Bounds on the lowest ²T₂ and ⁴T₁ levels of three electrons on five charges 2/3 (centred tetrahedron, R = 2.5 bohr)

Three electrons move in the continuum around fixed point charges: X(2), X(3), X(4) and X(5) form a regular tetrahedron, at a distance R from X(1) at its centre, where R = 2.5. In atomic units Ĥ = h₁ + h₂ + h₃ + 1/r₁₂ + 1/r₁₃ + 1/r₂₃, with h = −∇²/2 − (2/3)/r_X(1) − (2/3)/r_X(2) − (2/3)/r_X(3) − (2/3)/r_X(4) − (2/3)/r_X(5). Energies omit the Coulomb energy among the centres, 4·(4/9)/2.5 + 6·(4/9)/4.082 ≈ 1.364. The point group is Td, with X(1) at (0, 0, 0) and X(2) at (1.44, 1.44, 1.44) and the others placed by symmetry. In each of the sectors ²T₂ (transforming like z) and ⁴T₁ (transforming like z(x² − y²)), the levels are E₀ ≤ E₁ ≤ …, with each multiplet counted once. Enclose E₀.

Bounds are rounded outwards (lower ones and ρ down, upper ones up). Percentage gaps come from the printed numbers.

The simplest bound unites the centres. With the hydrogen-like g_A = −∇²/2 − (10/3)/r_A, h = (1/5)g_X(1) + (1/5)g_X(2) + (1/5)g_X(3) + (1/5)g_X(4) + (1/5)g_X(5), so dropping the repulsion and filling each g's shells gives at least −12.5 for doublets (1s² 2s) and −25/3 for quartets (1s 2s 2p). The states of h below −0.243 are counted by the eigenvalues above 1 of its Birman–Schwinger kernel. Expanding that in 1425 Sturmians, with a bound on the rest, shows that eigenvalue number 31 is at most 0.967, so there are only 30: 5×a₁ + 6×t₂ + 2×e + t₁. Gaussian orbitals |i⟩ approximate those, and 2×a₁ + 2×t₂ + e more allow for correlation. Bounds on their residuals prove h ≥ Σ eᵢ|i⟩⟨i| − 0.243(1 − P), where P projects on all 40. These are the main ones used below, with their radius about the centre of charge, their mean inverse distance from each kind of centre (which shows where they sit) and their e:

orbital | √⟨r²⟩ | ⟨1/r_X(1)⟩ | ⟨1/r_X(2)⟩ | e
1a₁ | 1.94 | 0.80 | 0.40 | −1.2564
1t₂ | 2.89 | 0.42 | 0.40 | −0.8899
2a₁ | 3.67 | 0.53 | 0.32 | −0.6779
2t₂ | 3.84 | 0.31 | 0.30 | −0.5711
1e | 4.2 | 0.28 | 0.26 | −0.5226
3t₂ | 5.7 | 0.24 | 0.21 | −0.4418
1t₁ | 5.9 | 0.20 | 0.20 | −0.3427

Without repulsion a configuration has its bare energy, the sum of its e. Bazley's projection restores part of the repulsion: by Cauchy–Schwarz, 1/r₁₂ is at least the operator that is (Q r₁₂ Q)⁻¹ on a set Q of orbital pairs and 0 elsewhere. One use of it is to split Ĥ into pairs, as half the sum of hᵢ + hⱼ + 2/rᵢⱼ. Each term is then above −1.588 (³T₂) as a triplet and −1.741 (¹A₁) as a singlet. That gives (3/4)(−1.588 − 1.741) ≥ −2.497 for doublets, which have on average 3/2 pairs of each kind, and (3/2)(−1.588) ≥ −2.382 for quartets, whose three pairs are all triplets. With the three projected repulsions kept together, a state with an electron outside P is only known to lie above the other two electrons' bound plus that electron's −0.243. That is a ceiling on the bounds, at −2.080 − 0.243 = −2.323 for doublets and −1.851 − 0.243 = −2.094 for quartets. With all pairs in Q, the sectors with the lowest bounds are:

sector | lowest configuration | bare | configurations | E₀ ≥
²T₂ | (1a₁)² 1t₂ | −1.2564 − 1.2564 − 0.8899 = −3.4027 | 2890 | −2.386
²A₁ | (1a₁)² 2a₁ | −1.2564 − 1.2564 − 0.6779 = −3.1907 | 1121 | ceiling
²E | 1a₁ (1t₂)² | −1.2564 − 0.8899 − 0.8899 = −3.0362 | 1779 | ceiling
²T₁ | 1a₁ (1t₂)² | −1.2564 − 0.8899 − 0.8899 = −3.0362 | 2435 | ceiling
²A₂ | 1a₁ 1t₂ 1t₁ | −1.2564 − 0.8899 − 0.3427 = −2.4890 | 666 | ceiling
⁴T₁ | 1a₁ (1t₂)² | −1.2564 − 0.8899 − 0.8899 = −3.0362 | 1198 | −2.213
⁴T₂ | 1a₁ 1t₂ 2a₁ | −1.2564 − 0.8899 − 0.6779 = −2.8242 | 1289 | ceiling
⁴A₁ | 1a₁ 1t₂ 2t₂ | −1.2564 − 0.8899 − 0.5711 = −2.7174 | 454 | ceiling
⁴E | 1a₁ 1t₂ 2t₂ | −1.2564 − 0.8899 − 0.5711 = −2.7174 | 801 | ceiling
⁴A₂ | (1t₂)³ | −0.8899 − 0.8899 − 0.8899 = −2.6697 | 363 | ceiling

The next bare energies in ²T₂ are (1a₁)² 2t₂ at −3.0839, 1a₁ (1t₂)² at −3.0362 and (1a₁)² 3t₂ at −2.9546. The next bare energies in ⁴T₁ are 1a₁ 1t₂ 2t₂ at −2.7174, 1a₁ 1t₂ 1e at −2.6689 and 1a₁ 1t₂ 3t₂ at −2.5881. With Q limited to pairs of the lowest orbitals (43 s in all), the ceiling and the first two levels' bounds are:

orbitals | ²T₂ ceiling | E₀ ≥ | E₁ ≥ | ⁴T₁ ceiling | E₀ ≥ | E₁ ≥
4 | −2.346 | −2.674 | −2.547 | −2.178 | −2.440 | −2.399
5 | −2.336 | −2.664 | −2.535 | −2.107 | −2.435 | −2.399
8 | −2.335 | −2.534 | −2.434 | −2.105 | −2.384 | −2.304
13 | −2.333 | −2.432 | −2.409 | −2.101 | −2.224 | −2.200
18 | −2.332 | −2.431 | −2.408 | −2.100 | −2.223 | −2.199
30 | −2.330 | −2.397 | ceiling | −2.099 | −2.220 | ceiling
34 | −2.328 | −2.394 | ceiling | −2.098 | −2.219 | ceiling
40 | −2.323 | −2.386 | ceiling | −2.094 | −2.213 | ceiling

For a normalized ψ of K symmetrized correlated Gaussians, λ = ⟨Ĥ⟩ is an upper bound and r = (Ĥ − λ)ψ is the residual. If λ < ρ ≤ E₁, then (Ĥ − E₀)(Ĥ − ρ) ≥ 0, which gives Temple's E₀ ≥ λ − ‖r‖²/(ρ − λ). Even with half its kinetic energy, h is certified to stay above −1.56. So with T the electrons' kinetic energy and any s > 0, Ĥ + c ≥ (T + s)/2 for c = 4.68 + s/2. Dividing the product by Ĥ + c discounts the residual's short wavelengths, and gives the weighted bound E₀ ≥ λ − μ(ρ + c)/(ρ − λ) for a certified μ ≥ 2⟨r|(T + s)⁻¹|r⟩. Both norms are rounded up far enough to cover the rounding of λ.

²T₂ has ρ = −2.323, s = 1 and c = 5.18:

K | λ | ‖r‖² | μ | Temple's bound | weighted bound | seconds
1 | −2.271 | 0.326 | 0.134 | no bound | no bound | 0.09
2 | −2.319 | 0.310 | 0.0869 | no bound | no bound | 0.2
4 | −2.344 | 0.248 | 0.0443 | −14.2 | −8.371 | 0.5
8 | −2.361 | 0.168 | 0.0203 | −6.79 | −3.888 | 1.5
16 | −2.368 | 0.138 | 0.0105 | −5.44 | −3.035 | 4.5
32 | −2.372 | 0.0783 | 0.00369 | −3.97 | −2.588 | 19
64 | −2.3737 | 0.0457 | 0.00125 | −3.276 | −2.4442 | 75

In the last row ρ − λ = 0.0507, so the weighted bound subtracts 0.00125·2.857/0.0507 ≤ 0.0705.

⁴T₁ has ρ = −2.094, s = 1 and c = 5.18:

K | λ | ‖r‖² | μ | Temple's bound | weighted bound | seconds
2 | −2.172 | 0.245 | 0.0518 | −5.32 | −4.222 | 0.2
4 | −2.190 | 0.179 | 0.0254 | −4.06 | −3.007 | 0.5
8 | −2.199 | 0.147 | 0.0128 | −3.60 | −2.576 | 1.8
16 | −2.2050 | 0.0867 | 0.00421 | −2.987 | −2.3221 | 6.7
32 | −2.2067 | 0.0522 | 0.00134 | −2.670 | −2.2434 | 20
64 | −2.2071 | 0.0291 | 0.000485 | −2.465 | −2.2204 | 57
128 | −2.20732 | 0.0175 | 0.000108 | −2.362 | −2.21027 | 280

In the last row ρ − λ = 0.11332, so the weighted bound subtracts 0.000108·3.086/0.11332 ≤ 0.00295.

Here are the lower bounds together. In brackets is each one's gap to the best upper bound, relative to the ionization energy (the ion's ground energy, from a separate trial function, less this level's upper bound: −2.072 + 2.373 = 0.301 for ²T₂) and the mean electron repulsion (0.750 for ⁴T₁).

method | ²T₂ | ⁴T₁
united centres | −12.5 (3364%) | −8.334 (817%)
bare | −3.4027 (342%) | −3.0362 (111%)
pairs | −2.497 (41%) | −2.382 (23%)
Bazley, 40 orbitals | −2.386 (4.1%) | −2.213 (0.76%)
Temple | −3.276 (300%) | −2.362 (21%)
weighted | −2.4442 (23%) | −2.21027 (0.39%)
E₀ ∈ | [−2.386, −2.3737] | [−2.21027, −2.20732]

⁴T₁ − ²T₂ is in [0.16343, 0.17868], and the first row whose bound on ⁴T₁ proves that order is "Bazley, 40 orbitals". Adding at most 1.365 for the centres puts ²T₂ below −1.008, at least 0.341 below separated centres with one 1s electron on a charge 2/3, one 1s electron on another charge 2/3 and one 1s electron on another charge 2/3 (−2/9 − 2/9 − 2/9 = −2/3), which is not the only way to break up. Adding at most 1.365 for the centres puts ⁴T₁ below −0.842, at least 0.175 below separated centres with one 1s electron on a charge 2/3, one 1s electron on another charge 2/3 and one 1s electron on another charge 2/3. The lowest doublet is ²T₂, as the same methods give at least −2.323 in every other sector. The lowest quartet is ⁴T₁, as the same methods give at least −2.094 in every other sector. The last trial functions have these means, which are not bounds (Σ runs over the electrons or their pairs, and equivalent centres are averaged):

state | kinetic energy | r₁₂ | Σ1/rᵢⱼ | Σ1/r_X(1) | Σ1/r_X(2)
²T₂ | 0.836 | 4.14 | 0.867 | 1.560 | 1.139
⁴T₁ | 0.996 | 4.52 | 0.750 | 1.374 | 1.139